Stability against breakup of a biexciton with hole masses 10 and 3 and electron masses 5 and 1

Four point charges move in continuous three-dimensional space, with H = Σ pᵢ²/2mᵢ + Σᵢ<ⱼ qᵢqⱼ/rᵢⱼ and ħ = 1. Particles 1 to 4 have charges +1, −1, +1, −1 and masses 10, 5, 3, 1. E is the bottom of the spectrum, at zero total momentum. Labels such as 12 name groups of particles. Is there a bound state, and by how much?

All bounds are rounded outwards (lower ones down, upper ones up). Percentages come from the printed numbers and, except the first trial function's, are rounded down.

By the HVZ theorem the continuum starts at the lowest breakup into two fragments. A trial energy proves binding only against lower bounds on those. A fragment with no attraction counts as 0, and a pair with attraction −g/r and ν = 1/mᵢ + 1/mⱼ has −g²/(2ν). Triples are bounded below by a verified local energy (Barta) or by their pairs. Upper bounds come from Gaussians or from their own breakups. Rounded outwards:
12: g = 1, ν = 0.3, energy [−1.666667, −1.666666]
14: g = 1, ν = 1.1, energy [−0.454546, −0.454545]
23: g = 1, ν = 8/15, energy −0.9375
34: g = 1, ν = 4/3, energy −0.375
123: [−1.669340, −1.666666], not shown to be below its pair 12
124: [−1.669240, −1.666666], not shown to be below its pair 12
134: [−0.463545, −0.460706], at least 1.3% below its pair 14
234: [−0.939010, −0.937500], not shown to be below its pair 23

The breakups are:
fragments | their charges | energy
12 + 34 | 0, 0 | [−2.041667, −2.041666]
124 + 3 | −1, +1 | [−1.669240, −1.666666]
123 + 4 | +1, −1 | [−1.669340, −1.666666]
14 + 23 | 0, 0 | [−1.392046, −1.392045]
234 + 1 | −1, +1 | [−0.939010, −0.937500]
134 + 2 | +1, −1 | [−0.463545, −0.460706]
13 + 24 | +2, −2 | 0
The lowest is 12 + 34.

A first trial function is exp(−Σ aᵢⱼrᵢⱼ²), with a₁₂ = 3.1, a₁₄ = 0.0016, a₂₃ = 0.0067, a₃₄ = 0.16 and the rest zero. Its kinetic energy is (3/2)Σaν ≈ (3/2)(3.1 × 0.3 + 0.0016 × 1.1 + 0.0067 × 8/15 + 0.16 × 4/3) ≈ 1.723. Each ⟨1/r⟩ is √(8/(πΩ)), where Ω is the pair's resistance in a network of conductances aᵢⱼ: Ω₁₂ = 0.3224, Ω₁₃ = 120.9, Ω₁₄ = 124.7, Ω₂₃ = 120.7, Ω₂₄ = 124.5, Ω₃₄ = 6.200. The potential energy is −2.810 + 0.1451 − 0.1429 − 0.1453 + 0.1430 − 0.6409 ≈ −3.451. The total, about −1.728, is 15% short of −2.041667.

Sums of such Gaussians, with every aᵢⱼ locally optimized as a random search adds terms, under a growing cap on their widths, give in ball arithmetic the upper bounds U. Margins are relative, and rounded down.
Gaussians | U | margin below −2.041667 | seconds
1 | −1.7296 | −15.3% | 0.07
3 | −1.9761 | −3.22% | 0.2
8 | −2.0348 | −0.337% | 0.7
20 | −2.040908 | −0.0372% | 1.5
60 | −2.041522 | −0.00711% | 3.2
200 | −2.041602 | −0.00319% | 12

The best U stays 6.4×10⁻⁵ above the fragments' upper bound, with ⟨r₂₄⟩ = 76 in the last trial state. So no binding is found, though these bounds don't exclude it. A separate splitting of H into triples gives E ≥ −2.1247, so the binding energy is at most 0.0831.